Completing the square for a quadratic-plus-quartic potential in five dimensions

(a) A particle in five dimensions has H = −∇² + V with V = r⁴/2 + 2r² (ħ²/2m = 1). E₀ is its lowest energy. Bound E₀ from below by factorizing H, and from above by a trial state.
(b) As in (a), with V = 9r⁴ + 2r².

Bounds are rounded outwards (lower ones down, upper ones up). Gaps, and the percentages by which bounds miss, come from the rounded numbers as printed.

(a) The ground state has no node, so work among radial states. Here ∇²ψ = ψ″ + 4ψ′/r, with weight r⁴.

For real W(r), integrating ‖ψ′ + Wψ‖² by parts gives H = A†A + U, with A = d/dr + W and U = V + div W − W², where div W = W′ + 4W/r (it is enough to treat ψ that vanish near r = 0). As A†A ≥ 0, E₀ ≥ inf U, and a number lies under U if the difference can be written with no negative term.

With W = ar, U = r⁴/2 + (2 − a²)r² + 5a, and inf U is largest near a = 1.83. For W = 9r/5,
  div W = 9 and W² = 81r²/25
  U = r⁴/2 − 31r²/25 + 9
  U − 263/32 = r⁴/2 − 31r²/25 + 25/32 = (1/2)(r² − 5/4)² + r²/100 ≥ 0
so E₀ ≥ 263/32 > 8.2187.

With W = br² + ar, U = (1/2 − b²)r⁴ − 2abr³ + (2 − a²)r² + 6br + 5a, and inf U is largest near a = 1.68 and b = 0.166. For W = 3r²/20 + 17r/10,
  div W = 9r/10 + 17/2 and W² = 9r⁴/400 + 51r³/100 + 289r²/100
  U = 191r⁴/400 − 51r³/100 − 89r²/100 + 9r/10 + 17/2
  U − 42/5 = (r − 5/4)²(191r²/400 + 547r/800 + 369/6400) + (1/64)(r − 31/40)² + 27/51200 ≥ 0
so E₀ ≥ 42/5 = 8.4.

Upper bound. The mean energy of any trial state is at least E₀. The state ψ = e^(−ar²/2) has ⟨rⁿ⁺²⟩/⟨rⁿ⟩ = (n + 5)/(2a), and kinetic energy 5a/2. So ⟨H⟩ = 5a/2 + 35/(8a²) + 5/a, which has a minimum near a = 1.95, and a = 2 gives E₀ ≤ 5 + 35/32 + 5/2 = 275/32 < 8.5938.

A more flexible state does better. Take ψ = (1 + r²/2)φ with φ = e^(−5r²/4), so that ψ′/φ = −5r³/4 − 3r/2. Averaging over the normalized φ², ⟨rⁿ⁺²⟩/⟨rⁿ⟩ = (n + 5)/5, so ⟨r²⟩ = 1, ⟨r⁴⟩ = 7/5, ⟨r⁶⟩ = 63/25 and ⟨r⁸⟩ = 693/125. Then
  norm = ⟨r⁴/4 + r² + 1⟩ = 7/20 + 1 + 1 = 47/20
  kinetic = ⟨25r⁶/16 + 15r⁴/4 + 9r²/4⟩ = 63/16 + 21/4 + 9/4 = 183/16
  potential = ⟨r⁸/8 + r⁶ + 5r⁴/2 + 2r²⟩ = 693/1000 + 63/25 + 7/2 + 2 = 8713/1000
and E₀ ≤ (183/16 + 8713/1000)/(47/20) = 40301/4700 < 8.5747.

So 8.4000 ≤ E₀ ≤ 8.5747, a gap of 2.0% of the zero-point energy. Numerically (uncertified) E₀ ≈ 8.57308. On the same scale the lower bounds 8.2187 and 8.4000 miss it by 4.1% and 2.0%, and the upper bounds 8.5938 and 8.5747 by 0.24% and 0.019%. In the numerical state, and for the last W, ⟨A†A⟩ makes up 4% of E₀ − 42/5 and ⟨U − 42/5⟩ the other 96%.

(b) With W = ar, U = 9r⁴ + (2 − a²)r² + 5a, and inf U is largest near a = 3.74. For W = 4r,
  div W = 20 and W² = 16r²
  U = 9r⁴ − 14r² + 20
  U − 131/9 = 9r⁴ − 14r² + 49/9 = 9(r² − 7/9)² ≥ 0
so E₀ ≥ 131/9 > 14.555.

With W = br² + ar, U = (9 − b²)r⁴ − 2abr³ + (2 − a²)r² + 6br + 5a, and inf U is largest near a = 3.09 and b = 0.990. For W = 7r²/8 + 25r/8,
  div W = 21r/4 + 125/8 and W² = 49r⁴/64 + 175r³/32 + 625r²/64
  U = 527r⁴/64 − 175r³/32 − 497r²/64 + 21r/4 + 125/8
  U − 46/3 = r(r − 5/6)²(527r/64 + 1585/192) + (211/768)(r − 1)² + 461r/6912 + 13/768 ≥ 0
so E₀ ≥ 46/3 > 15.333.

Upper bound. The state ψ = e^(−ar²/2) has ⟨rⁿ⁺²⟩/⟨rⁿ⟩ = (n + 5)/(2a), and kinetic energy 5a/2. So ⟨H⟩ = 5a/2 + 315/(4a²) + 5/a, which has a minimum near a = 4.15, and a = 4 gives E₀ ≤ 10 + 315/64 + 5/4 = 1035/64 < 16.172.

A more flexible state does better. Take ψ = (1 + 3r²/2)φ with φ = e^(−11r²/4), so that ψ′/φ = −33r³/4 − 5r/2. Averaging over the normalized φ², ⟨rⁿ⁺²⟩/⟨rⁿ⟩ = (n + 5)/11, so ⟨r²⟩ = 5/11, ⟨r⁴⟩ = 35/121, ⟨r⁶⟩ = 315/1331 and ⟨r⁸⟩ = 315/1331. Then
  norm = ⟨9r⁴/4 + 3r² + 1⟩ = 315/484 + 15/11 + 1 = 1459/484
  kinetic = ⟨1089r⁶/16 + 165r⁴/4 + 25r²/4⟩ = 2835/176 + 525/44 + 125/44 = 5435/176
  potential = ⟨81r⁸/4 + 63r⁶/2 + 15r⁴ + 2r²⟩ = 25515/5324 + 19845/2662 + 525/121 + 10/11 = 93145/5324
and E₀ ≤ (5435/176 + 93145/5324)/(1459/484) < 16.048.

So 15.333 ≤ E₀ ≤ 16.048, a gap of 4.5% of the zero-point energy. Numerically (uncertified) E₀ ≈ 16.0399. On the same scale the lower bounds 14.555 and 15.333 miss it by 9.3% and 4.4%, and the upper bounds 16.172 and 16.048 by 0.82% and 0.050%. In the numerical state, and for the last W, ⟨A†A⟩ makes up 6% of E₀ − 46/3 and ⟨U − 46/3⟩ the other 94%.